Which types of cubic operator raise the lower bound

Example 1: TiS⁻ with its Ti–S bond stretched to 3.95 Å (doublet), in 6-31G

TiS⁻, with its Ti–S bond stretched from 2.11 to 3.95 Å. Its nuclei are fixed at these points, in Å:
Ti 0 0 −1.663
S 0 0 2.287
We keep 11 electrons in 26 localized ROHF/6-31G orbitals of the doublet, and freeze 28 core electrons. Filled in Hartree–Fock: 1 = s(Ti), 2 = σ(Ti–S), 3 = s(S), 4 = px(S), 5 = py(S). Half filled: 6 = dx²−y²(Ti). Empty: 7 = dxy(Ti), 8 = dyz(Ti), 9 = dxz(Ti), 10 = σ*(Ti–S). Outer (empty, and beyond the valence shells): 11–22 = s, px, py, pz, px′, py′, pz′, dxy, dyz, dz², dxz, dx²−y² on Ti; 23–26 = s, px, py, pz on S.

H is the Hamiltonian in these orbitals, defined by its integrals rounded to doubles, and E₀ is its lowest doublet energy, in this finite basis and not the continuum. Energies are in millihartree, measured from the Hartree–Fock energy, rounded to −1245.67132 hartree. Hartree–Fock means the solution that our iterations reach, which need not be the lowest. Bounds are proved, rounding errors included, and other numbers are only computed. The bounds are rounded outwards, and the windows between them come from the printed numbers, as do percentages. A solve can stop short of its optimum, usually by under 0.1 millihartree, so two solves of the same program can differ slightly.

A lower bound L comes from a semidefinite program that writes H − L as a sum of squares, plus terms that vanish at this electron number and spin. The P, Q and G conditions supply the squares O†O in which O is a sum of terms a_p a_q (P), of terms a†_p a†_q (Q), or of terms a†_p a_q and a constant (G). The T2′ condition supplies (C + u)†(C + u) + (C + v)(C + v)†, whose three-body parts cancel. Here C is a sum of cubic terms a†_p a_q a_r, and u and v are sums of single annihilators. We take the state with S_z = S, and use the terms of T2′ that change S_z by ½. The dual program minimizes the energy over one- and two-electron density matrices that give the vanishing terms a zero mean and no allowed square a negative one. No real state need have these relaxed density matrices. A square's mean is a quadratic form in its coefficients, so each condition says that this form's matrix has no negative eigenvalue. To write it, we normal-order the terms with respect to Hartree–Fock, and count distinct products of spin-orbital operators as orthonormal.

An upper bound comes from a trial state, for which we try two or more choices of orbitals and starting point, suggested by a rough solve with T2′, and keep the most promising. Apart from the bound, we compute the state's second-order perturbation correction, from a random sample of its terms if there are too many to sum.

A selected-CI trial state of about 1 million determinants in atom-centred orbitals gives E₀ ≤ −247.6, and second-order perturbation theory would lower its energy by 0.10. P, Q and G give E₀ ≥ −295.4, so the window between the bounds is 47.8 wide.

The whole T2′ matrix has rows for 26³ = 17576 index triples pqr. It gives E₀ ≥ −260.3, a window of 12.7. We now build it up by type, with u and v ranging over all orbitals. We sort the orbitals into classes: d = 6–9 (valence d); f = 1–5 (filled); e = 10–26 (other empty). A pattern such as e†de stands for the terms a†_p a_q a_r with p in e, one of q and r in d and the other in e. Each round tries adding each of several patterns, and keeps the one that gains most. We stop after 11 rounds, or sooner if we have 94% of the whole matrix's gain or fewer than three candidates.

Before trying a change, we find the lowest and the fifth-lowest eigenvalue of the enlarged T2′ matrix at the present relaxed density matrices, in thousandths. A negative eigenvalue is a violation, and any above −0.05 is shown as 0.

We consider the patterns with a class for every index. A round's candidates are those that hold under 45% of all triples and would add something, counting as one any that would add the same triples. If that makes 20 or more, we cut them down to those that would add at least 10% to our triples, or at least 2% of all triples. If there are more than twelve candidates, we make a quick estimate of the lowest eigenvalue with each, and try the seven with the lowest estimates, and four others at random.

Round 1. We try 11 of the 18 candidates.
pattern | new triples | lowest eigenvalue | fifth
d†ff | 100 | 0 | 0
d†fe | 680 | −0.6 | 0
d†ee | 1156 | 0 | 0
f†df | 200 | −0.6 | 0
f†fe | 850 | −2.0 | −1.2
f†ee | 1445 | −4.9 | 0
e†dd | 272 | −1.1 | −0.2
e†de | 2312 | −12.1 | −5.7
e†ff | 425 | −4.7 | −2.6
e†fe | 2890 | −4.6 | −3.8
e†ee | 4913 | −1.9 | −1.0
Gains (here and below, from the unrounded bounds), largest first: e†ff 1.5, e†fe 1.3, f†fe 0.50, e†dd 0.43, f†ee 0.35, e†ee 0.21, e†de 0.03, d†ff 0.00, d†fe 0.00, d†ee 0.00, f†df 0.00.
We add e†ff, which makes 425 triples and gives E₀ ≥ −293.8, a window of 46.2.

Round 2, with e†ff. We try 11 of the 17 candidates.
pattern | new triples | lowest eigenvalue | fifth
d†df | 160 | −4.4 | −2.9
d†de | 544 | −7.5 | −2.6
d†ff | 100 | −0.8 | −0.6
f†de | 680 | −0.1 | 0
f†ff | 125 | −7.4 | −3.9
f†fe | 850 | −12.2 | −3.1
f†ee | 1445 | −6.8 | −0.1
e†df | 680 | −4.4 | −1.0
e†de | 2312 | −11.0 | −5.9
e†fe | 2890 | −16.7 | −8.6
e†ee | 4913 | −11.1 | −2.9
Gains, largest first: e†fe 4.6, f†fe 2.4, f†ff 1.9, e†ee 1.6, e†de 0.27, d†df 0.23, f†ee 0.21, d†ff 0.08, e†df 0.06, d†de 0.05, f†de 0.02.
We add e†fe, which makes 3315 triples and gives E₀ ≥ −289.3, a window of 41.7.

Round 3, with e†ff and e†fe. We try 11 of the 16 candidates.
pattern | new triples | lowest eigenvalue | fifth
d†dd | 64 | −1.2 | −0.2
d†df | 160 | −10.7 | −6.9
d†de | 544 | −9.9 | −6.9
d†fe | 680 | −4.3 | −2.8
d†ee | 1156 | −1.2 | −0.8
f†de | 680 | −1.5 | −0.8
f†ff | 125 | −10.1 | −6.0
f†fe | 850 | −13.8 | −5.2
f†ee | 1445 | −16.0 | −2.5
e†de | 2312 | −12.4 | −5.2
e†ee | 4913 | −9.0 | −7.9
Gains, largest first: f†ff 4.7, f†fe 4.2, e†ee 2.3, f†ee 1.1, d†df 1.0, d†de 0.80, e†de 0.66, d†fe 0.31, f†de 0.12, d†ee 0.11, d†dd 0.05.
We add f†ff, which makes 3440 triples and gives E₀ ≥ −284.6, a window of 37.0.

Round 4, with e†ff, e†fe and f†ff. We try 11 of the 15 candidates.
pattern | new triples | lowest eigenvalue | fifth
d†dd | 64 | −2.1 | −0.3
d†df | 160 | −22.0 | −8.1
d†de | 544 | −9.9 | −7.1
f†dd | 80 | −2.0 | −0.3
f†df | 200 | −7.8 | −4.9
f†de | 680 | −2.1 | −1.3
f†fe | 850 | −14.2 | −5.9
f†ee | 1445 | −23.1 | −3.2
e†dd | 272 | −1.8 | −0.8
e†de | 2312 | −9.8 | −5.0
e†ee | 4913 | −10.7 | −5.6
Gains, largest first: f†fe 3.3, e†ee 2.7, f†ee 1.6, d†de 1.1, e†dd 0.89, e†de 0.87, d†df 0.42, f†df 0.23, f†de 0.23, d†dd 0.08, f†dd 0.03.
We add f†fe, which makes 4290 triples and gives E₀ ≥ −281.3, a window of 33.7.

Round 5, with e†ff, e†fe, f†ff and f†fe. We try 11 of the 14 candidates.
pattern | new triples | lowest eigenvalue | fifth
d†df | 160 | −24.6 | −7.2
d†de | 544 | −13.5 | −9.7
d†ff | 100 | −5.2 | −2.1
d†fe | 680 | −4.9 | −2.7
d†ee | 1156 | −4.4 | −0.9
f†df | 200 | −8.8 | −6.2
f†de | 680 | −4.5 | −1.4
f†ee | 1445 | −19.7 | −3.3
e†df | 680 | −8.1 | −6.3
e†de | 2312 | −9.5 | −5.0
e†ee | 4913 | −9.1 | −7.0
Gains, largest first: e†ee 3.1, f†ee 2.6, e†df 1.5, d†de 1.2, e†de 1.2, d†fe 0.67, d†ee 0.62, d†df 0.55, f†de 0.44, d†ff 0.38, f†df 0.34.
We add e†ee, which makes 9203 triples and gives E₀ ≥ −278.2, a window of 30.6.

Round 6, with e†ff, e†fe, f†ff, f†fe and e†ee. We try 11 of the 13 candidates.
pattern | new triples | lowest eigenvalue | fifth
d†dd | 64 | −3.5 | −0.6
d†df | 160 | −19.9 | −6.0
d†de | 544 | −17.5 | −10.3
d†ff | 100 | −4.9 | −2.0
d†fe | 680 | −7.1 | −4.9
f†dd | 80 | −5.6 | −0.6
f†df | 200 | −9.1 | −5.3
f†de | 680 | −5.3 | −1.9
f†ee | 1445 | −9.3 | −3.2
e†df | 680 | −6.0 | −4.7
e†de | 2312 | −11.1 | −6.7
Gains, largest first: f†ee 2.5, e†df 1.6, e†de 1.3, d†de 1.0, d†df 0.94, d†fe 0.93, f†de 0.53, d†ff 0.50, f†df 0.45, d†dd 0.27, f†dd 0.11.
We add f†ee, which makes 10648 triples and gives E₀ ≥ −275.6, a window of 28.0.

Round 7, with e†ff, e†fe, f†ff, f†fe, e†ee and f†ee.
pattern | new triples | lowest eigenvalue | fifth
d†dd | 64 | −9.5 | −0.8
d†df | 160 | −20.6 | −12.2
d†de | 544 | −15.8 | −8.8
d†ff | 100 | −4.2 | −2.1
d†fe | 680 | −7.1 | −5.9
d†ee | 1156 | −8.9 | −0.7
f†dd | 80 | −6.5 | −1.1
f†df | 200 | −15.9 | −5.7
f†de | 680 | −7.5 | −3.2
e†dd | 272 | −1.7 | −1.2
e†df | 680 | −6.2 | −4.4
e†de | 2312 | −13.2 | −9.1
Gains, largest first: e†de 2.0, e†dd 1.8, e†df 1.8, d†fe 1.1, d†ee 1.1, d†df 1.0, d†de 0.98, f†de 0.74, d†ff 0.55, f†df 0.46, d†dd 0.38, f†dd 0.13.
We add e†de, which makes 12960 triples and gives E₀ ≥ −273.6, a window of 26.0.

Round 8, with e†ff, e†fe, f†ff, f†fe, e†ee, f†ee and e†de.
pattern | new triples | lowest eigenvalue | fifth
d†dd | 64 | −9.5 | −4.3
d†df | 160 | −14.7 | −8.9
d†de | 544 | −13.6 | −7.8
d†ff | 100 | −2.0 | −1.2
d†fe | 680 | −4.2 | −1.9
d†ee | 1156 | −8.0 | −0.6
f†dd | 80 | −1.1 | −0.3
f†df | 200 | −14.9 | −4.5
f†de | 680 | −4.8 | −1.5
e†dd | 272 | −1.4 | −0.9
e†df | 680 | −4.0 | −3.7
Gains, largest first: e†df 2.3, e†dd 1.8, d†ee 1.4, d†df 1.2, d†de 1.2, d†fe 0.83, f†de 0.75, d†ff 0.51, f†df 0.50, d†dd 0.47, f†dd 0.12.
We add e†df, which makes 13640 triples and gives E₀ ≥ −271.3, a window of 23.7.

Round 9, with e†ff, e†fe, f†ff, f†fe, e†ee, f†ee, e†de and e†df.
pattern | new triples | lowest eigenvalue | fifth
d†dd | 64 | −11.8 | −7.4
d†df | 160 | −15.0 | −7.8
d†de | 544 | −14.0 | −9.1
d†ff | 100 | −2.4 | −1.7
d†fe | 680 | −4.7 | −1.6
d†ee | 1156 | −1.7 | −0.3
f†dd | 80 | −0.9 | −0.3
f†df | 200 | −11.7 | −7.9
f†de | 680 | −6.5 | −1.5
e†dd | 272 | −6.5 | −1.1
Gains, largest first: d†de 1.7, e†dd 1.6, d†df 1.5, f†de 0.89, d†ee 0.86, d†fe 0.82, f†df 0.71, d†ff 0.62, d†dd 0.49, f†dd 0.13.
We add d†de, which makes 14184 triples and gives E₀ ≥ −269.7, a window of 22.1.

Round 10, with e†ff, e†fe, f†ff, f†fe, e†ee, f†ee, e†de, e†df and d†de.
pattern | new triples | lowest eigenvalue | fifth
d†dd | 64 | −15.6 | −2.0
d†df | 160 | −8.1 | −2.5
d†ff | 100 | −3.2 | −2.1
d†fe | 680 | −3.3 | −2.9
d†ee | 1156 | −2.1 | −0.4
f†dd | 80 | −1.1 | −0.2
f†df | 200 | −13.5 | −2.8
f†de | 680 | −7.2 | −2.0
e†dd | 272 | −1.4 | −0.9
Gains, largest first: e†dd 1.5, d†fe 1.1, f†de 1.1, d†df 0.97, d†ee 0.87, d†ff 0.68, f†df 0.64, d†dd 0.60, f†dd 0.15.
We add e†dd, which makes 14456 triples and gives E₀ ≥ −268.1, a window of 20.5.

Round 11, with e†ff, e†fe, f†ff, f†fe, e†ee, f†ee, e†de, e†df, d†de and e†dd.
pattern | new triples | lowest eigenvalue | fifth
d†dd | 64 | −12.2 | −3.0
d†df | 160 | −4.4 | −1.3
d†ff | 100 | −3.0 | −2.1
d†fe | 680 | −3.2 | −3.0
d†ee | 1156 | −1.7 | −0.4
f†dd | 80 | −0.5 | −0.2
f†df | 200 | −15.7 | −2.4
f†de | 680 | −6.2 | −1.7
Gains, largest first: d†fe 1.2, f†de 1.1, d†df 1.0, d†ee 0.86, f†df 0.86, d†dd 0.81, d†ff 0.78, f†dd 0.15.
We add d†fe, which makes 15136 triples and gives E₀ ≥ −267.0, a window of 19.4.

So 86% of the triples gain 28.4 of the possible 35.1, or 81%.

Example 2: F···H···SH with H1 1.05 Å from F and 1.72 Å from S (doublet), in 6-31G

The definitions and methods carry over from above, with every symbol now referring to this example.

The reacting complex F···H···SH, with H1 1.05 Å from F and 1.72 Å from S, in a straight line. Its nuclei are fixed at these points, in Å:
H1 0.032 −0.736 0
F 0.007 −1.786 0
S 0.072 0.984 0
H4 −1.252 1.07 0
We keep 15 electrons in 20 localized ROHF/6-31G orbitals of the doublet, and freeze 12 core electrons. Filled in Hartree–Fock: 1 = σ(H1–F), 2 = s(F), 3 = pz(F), 4 = p(F), 5 = s(S), 6 = p(S), 7 = σ(S–H4). Half filled: 8 = pz(S). Empty: 9 = σ*(H1–F), 10 = σ*(S–H4). Outer (empty, and beyond the valence shells): 11 = s on H1; 12–15 = s, px, py, pz on F; 16–19 = s, px, py, pz on S; 20 = s on H4.

Energies are in millihartree, measured from the Hartree–Fock energy, rounded to −497.99523 hartree.

A selected-CI trial state of about 2 million determinants in localized orbitals gives E₀ ≤ −188.0, and second-order perturbation theory would lower its energy by 0.05. P, Q and G give E₀ ≥ −224.9, so the window between the bounds is 36.9 wide.

The whole T2′ matrix has rows for 20³ = 8000 index triples pqr. It gives E₀ ≥ −188.9, a window of 0.9. We now build it up by type, with u and v ranging over all orbitals. We sort the orbitals into classes: f = 1–7 (filled); h = 8 (half filled); e = 9, 10 (empty valence); o = 11–20 (outer). A pattern such as o†fo stands for the terms a†_p a_q a_r with p in o, one of q and r in f and the other in o, and ∗ is any orbital. Each round tries adding each of several patterns, and keeps the one that gains most per new triple.

We consider the patterns with at most one ∗. If there are more than twelve candidates, we make a quick estimate of the lowest eigenvalue with each, and try the seven with the lowest ratio of that to (new triples)^0.6, and four others at random.

Round 1. We try 11 of the 66 candidates.
pattern | new triples | lowest eigenvalue | fifth
f†fe | 196 | −6.8 | −1.2
h†fe | 28 | −7.6 | 0
h†fo | 140 | −3.5 | −0.5
h†f∗ | 231 | −10.3 | −3.2
h†e∗ | 76 | −7.7 | 0
e†ho | 40 | 0 | 0
o†fo | 1400 | −1.5 | −1.2
o†ee | 40 | 0 | 0
∗†ff | 980 | −12.8 | −3.3
∗†fe | 560 | −9.1 | −4.7
∗†hh | 20 | −1.0 | 0
Gains (here and below, from the unrounded bounds), largest first: ∗†ff 10.8, o†fo 1.7, ∗†fe 0.59, h†f∗ 0.48, f†fe 0.25, h†e∗ 0.14, h†fe 0.10, h†fo 0.06, e†ho 0.01, o†ee 0.01, ∗†hh 0.01.
We add ∗†ff, which makes 980 triples and gives E₀ ≥ −214.1, a window of 26.1.

Round 2, with ∗†ff. We try 11 of the 35 candidates.
pattern | new triples | lowest eigenvalue | fifth
f†fe | 196 | −7.7 | −4.9
f†e∗ | 532 | −8.1 | −5.2
h†f∗ | 182 | −6.3 | −3.1
h†oo | 100 | −0.6 | 0
e†e∗ | 152 | −3.1 | −1.9
e†oo | 200 | −0.2 | −0.1
o†fh | 140 | −4.2 | −1.8
o†h∗ | 390 | −4.6 | −2.4
∗†fh | 280 | −6.5 | −4.1
∗†fe | 560 | −8.1 | −6.0
∗†ho | 400 | −2.7 | −1.2
Gains, largest first: ∗†fe 4.9, ∗†fh 4.4, f†e∗ 3.3, o†h∗ 3.1, f†fe 2.5, o†fh 2.4, h†f∗ 1.7, e†e∗ 1.4, ∗†ho 1.1, e†oo 0.18, h†oo 0.05.
We add o†fh, which makes 1120 triples and gives E₀ ≥ −211.8, a window of 23.8.

Round 3, with ∗†ff and o†fh. We try 11 of the 32 candidates.
pattern | new triples | lowest eigenvalue | fifth
f†fe | 196 | −7.2 | −5.5
f†e∗ | 532 | −7.6 | −5.7
h†fo | 140 | −2.4 | −0.8
h†f∗ | 182 | −5.8 | −2.9
e†e∗ | 152 | −3.6 | −2.1
e†o∗ | 600 | −2.3 | −1.7
o†fe | 280 | −2.8 | −1.3
o†h∗ | 250 | −1.6 | −0.9
o†oo | 1000 | −2.0 | −1.2
∗†fh | 140 | −5.6 | −2.8
∗†fe | 560 | −7.8 | −6.4
Gains, largest first: ∗†fe 5.0, f†e∗ 3.1, f†fe 2.3, e†o∗ 2.1, ∗†fh 2.0, h†f∗ 1.8, e†e∗ 1.7, o†fe 1.6, o†oo 1.5, o†h∗ 0.75, h†fo 0.23.
We add ∗†fh, which makes 1260 triples and gives E₀ ≥ −209.7, a window of 21.7.

Round 4, with ∗†ff, o†fh and ∗†fh. We try 11 of the 31 candidates.
pattern | new triples | lowest eigenvalue | fifth
f†fe | 196 | −8.2 | −5.9
f†e∗ | 532 | −8.6 | −6.2
f†o∗ | 2100 | −5.1 | −2.7
h†fo | 140 | −3.2 | −1.6
h†f∗ | 168 | −5.6 | −3.1
e†fo | 280 | −2.1 | −1.3
e†e∗ | 152 | −3.3 | −2.3
e†o∗ | 600 | −2.5 | −1.7
o†fe | 280 | −2.8 | −1.4
o†ho | 200 | −3.3 | −1.3
∗†fe | 560 | −8.6 | −6.5
Gains, largest first: f†o∗ 6.1, ∗†fe 4.8, f†e∗ 3.1, f†fe 2.1, e†o∗ 2.1, e†e∗ 1.7, o†fe 1.6, e†fo 0.99, o†ho 0.69, h†f∗ 0.64, h†fo 0.28.
We add e†e∗, which makes 1412 triples and gives E₀ ≥ −208.0, a window of 20.0.

Round 5, with ∗†ff, o†fh, ∗†fh and e†e∗. We try 11 of the 27 candidates.
pattern | new triples | lowest eigenvalue | fifth
f†fe | 196 | −8.2 | −2.8
f†fo | 980 | −1.8 | −1.3
f†f∗ | 1176 | −8.6 | −3.6
f†e∗ | 532 | −8.5 | −4.0
h†f∗ | 168 | −4.0 | −2.3
e†oo | 200 | −0.3 | −0.1
o†fe | 280 | −1.8 | −1.5
o†ho | 200 | −2.6 | −1.4
o†h∗ | 250 | −2.9 | −1.9
∗†fe | 504 | −8.2 | −3.5
∗†eo | 720 | −2.0 | −0.9
Gains, largest first: f†f∗ 6.4, ∗†fe 3.8, f†fo 3.4, f†e∗ 3.0, o†h∗ 2.4, f†fe 2.1, o†fe 1.7, ∗†eo 1.2, o†ho 1.0, h†f∗ 0.66, e†oo 0.22.
We add f†fe, which makes 1608 triples and gives E₀ ≥ −206.0, a window of 18.0.

Round 6, with ∗†ff, o†fh, ∗†fh, e†e∗ and f†fe. We try 11 of the 25 candidates.
pattern | new triples | lowest eigenvalue | fifth
f†fo | 980 | −1.7 | −1.4
f†e∗ | 336 | −3.3 | −0.8
h†f∗ | 168 | −3.3 | −1.6
h†o∗ | 300 | −3.2 | −1.6
e†fo | 280 | −1.4 | −0.9
o†ho | 200 | −2.3 | −1.3
o†h∗ | 250 | −2.4 | −1.9
o†eo | 400 | −2.6 | −1.8
∗†fo | 2800 | −4.4 | −2.9
∗†ho | 400 | −3.0 | −2.0
∗†oo | 2000 | −3.0 | −1.9
Gains, largest first: ∗†fo 9.2, f†fo 4.3, ∗†oo 4.0, o†eo 2.7, o†h∗ 2.2, ∗†ho 1.9, h†o∗ 1.1, e†fo 1.1, o†ho 1.0, f†e∗ 0.96, h†f∗ 0.48.
We add o†h∗, which makes 1858 triples and gives E₀ ≥ −203.8, a window of 15.8.

Round 7, with ∗†ff, o†fh, ∗†fh, e†e∗, f†fe and o†h∗. We try 11 of the 23 candidates.
pattern | new triples | lowest eigenvalue | fifth
f†h∗ | 175 | −1.6 | −0.8
f†eo | 280 | −0.9 | −0.3
f†e∗ | 336 | −2.5 | −0.9
h†f∗ | 168 | −1.8 | −1.0
e†oo | 200 | −0.9 | −0.2
e†o∗ | 520 | −1.8 | −1.2
o†fe | 280 | −1.9 | −1.4
o†eo | 400 | −2.5 | −1.7
o†e∗ | 720 | −2.9 | −2.1
∗†fe | 308 | −1.9 | −1.4
∗†ho | 200 | −1.4 | −0.4
Gains, largest first: o†e∗ 4.3, o†eo 2.5, e†o∗ 1.9, ∗†fe 1.9, o†fe 1.8, f†e∗ 1.2, ∗†ho 0.75, f†h∗ 0.57, f†eo 0.57, h†f∗ 0.45, e†oo 0.43.
We add o†fe, which makes 2138 triples and gives E₀ ≥ −202.0, a window of 14.0.

Round 8, with ∗†ff, o†fh, ∗†fh, e†e∗, f†fe, o†h∗ and o†fe. We try 11 of the 20 candidates.
pattern | new triples | lowest eigenvalue | fifth
f†fo | 980 | −1.6 | −1.4
f†h∗ | 175 | −1.6 | −0.7
f†e∗ | 336 | −1.8 | −0.9
h†f∗ | 168 | −1.8 | −0.9
h†o∗ | 300 | −1.7 | −0.7
e†fo | 280 | −1.4 | −0.9
e†o∗ | 520 | −1.5 | −1.0
o†eo | 400 | −2.4 | −1.6
o†e∗ | 440 | −2.7 | −1.7
o†oo | 1000 | −1.4 | −1.2
∗†fo | 2800 | −3.7 | −2.7
Gains, largest first: ∗†fo 8.8, f†fo 3.8, o†e∗ 2.6, o†eo 2.3, e†o∗ 2.0, e†fo 1.5, o†oo 1.4, f†e∗ 1.2, h†o∗ 0.85, f†h∗ 0.60, h†f∗ 0.49.
We add o†e∗, which makes 2578 triples and gives E₀ ≥ −199.5, a window of 11.5.

Round 9, with ∗†ff, o†fh, ∗†fh, e†e∗, f†fe, o†h∗, o†fe and o†e∗. We try 11 of the 18 candidates.
pattern | new triples | lowest eigenvalue | fifth
f†h∗ | 175 | −1.3 | −0.5
f†eo | 280 | −0.5 | −0.2
f†e∗ | 336 | −1.0 | −0.5
f†oo | 700 | −1.7 | −0.5
h†f∗ | 168 | −1.6 | −0.9
h†o∗ | 300 | −1.6 | −0.8
e†fo | 280 | −1.1 | −0.7
e†o∗ | 520 | −1.2 | −0.8
o†fo | 1400 | −2.5 | −2.1
∗†ho | 200 | −1.0 | −0.3
∗†oo | 2000 | −1.9 | −1.1
Gains, largest first: o†fo 4.4, ∗†oo 2.3, e†o∗ 1.6, e†fo 1.3, f†e∗ 1.1, f†oo 1.0, h†o∗ 0.77, ∗†ho 0.73, f†eo 0.66, f†h∗ 0.61, h†f∗ 0.48.
We add e†fo, which makes 2858 triples and gives E₀ ≥ −198.2, a window of 10.2.

Round 10, with ∗†ff, o†fh, ∗†fh, e†e∗, f†fe, o†h∗, o†fe, o†e∗ and e†fo. We try 11 of the 17 candidates.
pattern | new triples | lowest eigenvalue | fifth
f†h∗ | 175 | −1.4 | −0.6
f†e∗ | 336 | −0.9 | −0.4
f†oo | 700 | −1.3 | −0.5
f†o∗ | 2100 | −2.3 | −1.2
h†f∗ | 168 | −1.5 | −0.6
h†o∗ | 300 | −1.4 | −0.7
e†o∗ | 240 | −0.6 | −0.2
o†fo | 1400 | −2.0 | −1.6
∗†ho | 200 | −1.1 | −0.3
∗†eo | 320 | −0.5 | −0.2
∗†oo | 2000 | −1.5 | −0.9
Gains, largest first: f†o∗ 5.4, o†fo 4.1, ∗†oo 2.4, f†oo 1.2, f†e∗ 1.1, ∗†ho 0.83, h†o∗ 0.75, f†h∗ 0.69, ∗†eo 0.66, h†f∗ 0.46, e†o∗ 0.28.
We add ∗†ho, which makes 3058 triples and gives E₀ ≥ −197.4, a window of 9.4.

Round 11, with ∗†ff, o†fh, ∗†fh, e†e∗, f†fe, o†h∗, o†fe, o†e∗, e†fo and ∗†ho. We try 11 of the 14 candidates.
pattern | new triples | lowest eigenvalue | fifth
f†fo | 980 | −1.2 | −0.7
f†eo | 280 | −0.4 | −0.2
f†e∗ | 336 | −0.8 | −0.4
f†oo | 700 | −1.3 | −0.5
f†o∗ | 1960 | −1.8 | −1.2
h†f∗ | 168 | −1.0 | −0.5
o†fo | 1400 | −2.0 | −1.6
o†oo | 1000 | −0.8 | −0.7
o†o∗ | 2400 | −2.0 | −1.7
∗†fo | 2520 | −2.1 | −1.8
∗†oo | 2000 | −1.5 | −0.9
Gains, largest first: ∗†fo 5.8, f†o∗ 4.8, o†o∗ 4.6, o†fo 4.0, f†fo 2.8, ∗†oo 2.4, f†oo 1.3, f†e∗ 1.1, o†oo 1.1, f†eo 0.62, h†f∗ 0.37.
We add f†e∗, which makes 3394 triples and gives E₀ ≥ −196.2, a window of 8.2.

So 42% of the triples gain 28.7 of the possible 36.0, or 80%.